Weighted clusters for the spin-1/2 XXZ model on the rhombus-decorated face-centred cubic lattice, Δ = −0.25

Spins 1/2 sit on the infinite face-centred cubic lattice with every bond replaced by two paths of two bonds. Its 3D cell has 13 sites (A, B1 to B12), and B1(0,−1,−1) is B1 shifted by (0,−1,−1) cells. Each cell's 24 bonds are equivalent, with J = 1: A–B1, A–B1(0,−1,−1), A–B2, A–B2(0,1,1), A–B3, A–B3(−1,0,−1), A–B4, A–B4(1,−1,0), A–B5, A–B5(0,0,1), A–B6, A–B6(−1,1,0), A–B7, A–B7(1,0,0), A–B8, A–B8(0,1,0), A–B9, A–B9(0,1,0), A–B10, A–B10(0,0,−1), A–B11, A–B11(1,0,1), A–B12, A–B12(−1,0,0).
H = Σ J (SˣᵢSˣⱼ + SʸᵢSʸⱼ + Δ SᶻᵢSᶻⱼ) counts each bond once, with Δ = −0.25 and ħ = 1. Bound the ground-state energy per site, e.

Bounds are rounded outwards (lower ones down, upper ones up). Gaps and percentages come from the printed numbers.

Let t be the mean of ⟨SˣSˣ + SʸSʸ⟩ over the bonds and z that of ⟨SᶻSᶻ⟩ over the bonds. Then e = (24/13)t − (6/13)z. One bond splits by its total Sᶻ, with levels −0.4375, 0.5625, −0.0625. Term by term, e ≥ −(24/13) × 0.4375 > −0.8077.

Any state bounds e from above. These repeat a unit along the given cell vectors, perhaps with commuting or disjoint gates on top, so that interval arithmetic can evaluate them on the infinite lattice.
optimized unit | repeated by | e ≤
13 unentangled spins | (1,0,0) (0,1,0) (0,0,1) | −0.4615
13 spins with 24 commuting gates exp(−iθSᶻSᶻ), one a bond, in local axes | (1,0,0) (0,1,0) (0,0,1) | −0.4670
one 13-site cluster | (1,0,0) (0,1,0) (0,0,1) | −0.4645
one 13-site cluster joined by one 4-site gate | (1,0,0) (0,1,0) (0,0,1) | −0.4652

For Anderson's cluster bound, spread one cell's total couplings, 24 for t and −6 for z, over the matching terms in a cluster, to make an operator W. Averaged over its symmetry copies, ⟨W⟩ = 13e in the ground state, so e ≥ λ/13 for its lowest eigenvalue λ. The weights can be tuned, and other terms added with weights that cancel over equivalent places, since neither changes that average. These are six of 50 clusters tried with tuned weights, each the best trade-off of bound and simplicity in its size range, except V, picked as a weaker contrast:
I, A with four of its 24 neighbours: A, B3, B5(0,0,1), B8(0,1,0), B6(−1,1,0)
II, A with six of its 24 neighbours: A, B7, B7(1,0,0), B3, B5(0,0,1), B8(0,1,0), B6(−1,1,0)
III, a bond with seven of its 24 neighbours: A, B1, A(0,1,1), B2(0,1,1), B2, B4, B10, B9(0,1,0), B11(1,0,1)
IV, a bond with ten of its 24 neighbours: A, B1, A(0,1,1), B2(0,1,1), B1(0,−1,−1), B2, B4, B10, B9(0,1,0), B11(1,0,1), B12, B12(−1,0,0)
V, an octagon with four of its 84 neighbours: A, B1, A(0,1,1), B7(0,1,1), A(−1,1,1), B1(−1,0,0), A(−1,0,0), B7, B12(−1,0,0), B2(0,1,1), B2(−1,1,1), B12(−1,1,1)
VI, a bond with twelve of its 24 neighbours: A, B1, A(0,1,1), B2(0,1,1), B1(0,−1,−1), B2, B7, B7(1,0,0), B4, B10, B9(0,1,0), B11(1,0,1), B12, B12(−1,0,0)

The table has certified lower bounds on e, with the number of free weights in brackets. The gap is from a row's best bound to the best trial state's energy, relative to that energy's magnitude, 0.4670.
cluster | sites | bonds | equal weights | tuned weights | added pair terms | added four-site terms | gap | seconds
I | 5 | 4 | −0.5372 | none free | none free | none free | 15% | <0.1
II | 7 | 6 | −0.5141 | −0.5141 (2) | none free | none free | 10% | 0.4
III | 9 | 9 | −0.5140 | −0.5046 (10) | −0.5045 (12) | −0.5045 (19) | 8.0% | 1
IV | 12 | 12 | −0.5029 | −0.4942 (14) | −0.4942 (38) | not run | 5.8% | 2
V | 12 | 16 | −0.5163 | none free | none free | none free | 11% | 0.7
VI | 14 | 14 | −0.4968 | −0.4890 (16) | −0.4890 (60) | not run | 4.7% | 5
On VI, tuned weights close 26% of the gap from −0.4968 and added pair terms none. The 9 sites of III beat the 12 of V by 0.0118.

Number the sites of VI from 1 to 14. Each row's terms share its weight evenly.
for | terms | equal weight | mean in a ground state of that W | tuned weight
t | 1–2 | 12/7 | −0.250 | 1.9
t | 1–4 | 12/7 | −0.250 | 1.9
t | 1–5 | 12/7 | −0.271 | 1.8
t | 1–6 | 12/7 | −0.271 | 1.8
t | 1–7, 1–8 | 24/7 | −0.271 | 3.6
t | 1–9, 1–10, 1–11, 1–12 | 48/7 | −0.271 | 7.2
t | 1–13, 1–14 | 24/7 | −0.271 | 3.6
t | 2–3 | 12/7 | −0.331 | 1.1
t | 3–4 | 12/7 | −0.331 | 1.1
z | 1–2 | −3/7 | −0.017 | −0.3
z | 1–4 | −3/7 | −0.017 | −0.3
z | 1–5 | −3/7 | −0.021 | −0.3
z | 1–6 | −3/7 | −0.021 | −0.3
z | 1–7, 1–8 | −6/7 | −0.021 | −0.7
z | 1–9, 1–10, 1–11, 1–12 | −12/7 | −0.021 | −1.3
z | 1–13, 1–14 | −6/7 | −0.021 | −0.6
z | 2–3 | −3/7 | −0.089 | −1.1
z | 3–4 | −3/7 | −0.089 | −1.1
Equal weights let t be −0.331 on 3–4 but −0.250 on the equivalent 1–4. Tuning gives these two terms the weights 1.1 and 1.9, and both means become −0.270 in a mixture of the tuned W's lowest states. For total Sᶻ = 0, 1, 2, 3, 4, W's lowest levels are −6.3570, −6.3038, −6.1388, −5.8454, −5.3932, and no other sector goes below the least of them. With these rounded weights, interval Cholesky factorization proves W ≥ −6.3571, so e ≥ −0.4891. The table's −0.4890 comes from a separate certificate, with the weights tuned to seven decimals.

The best lower bound is the table's entry for VI with tuned weights, whose certificate isn't printed. So −0.4890 ≤ e ≤ −0.4670, which is 0.0055 to 0.0275 below the unentangled state's −0.4615. Quantum Monte Carlo on 832 sites at temperature 1/40 gives an uncertified −0.4685 ± 0.0001, 93% of the way from the lower bound to the upper.
uncertified mean | optimum of cluster VI | best trial state | difference × coefficient in e
t | −0.2700 | −0.2549 | 0.0279
z | −0.0204 | −0.0079 | −0.0058
The last column adds up to 0.0221, which differs from cluster VI's gap of 0.0220 owing to rounding.

Retuning cluster IV, without added terms, at other values of Δ gives these bounds, beside its uncertified means:
Δ | e ≥ | t | z
−0.85 | −0.4679 | −0.27 | −0.02
−0.65 | −0.4765 | −0.27 | −0.02
−0.45 | −0.4853 | −0.27 | −0.02
−0.05 | −0.5033 | −0.27 | −0.02
0.15 | −0.5126 | −0.27 | −0.03
0.55 | −0.5317 | −0.27 | −0.03
Used as a trial state at another Δ, the original ground state has energy e + ((24/13)z)(Δ + 0.25), which can't be below that row's bound. Since e ≤ −0.4670, Δ = 0.55 gives z ≥ (−0.5317 + 0.4670)/(96/65) ≥ −0.044 and Δ = −0.85 gives z ≤ (−0.4679 + 0.4670)/(−72/65) ≤ 0.001.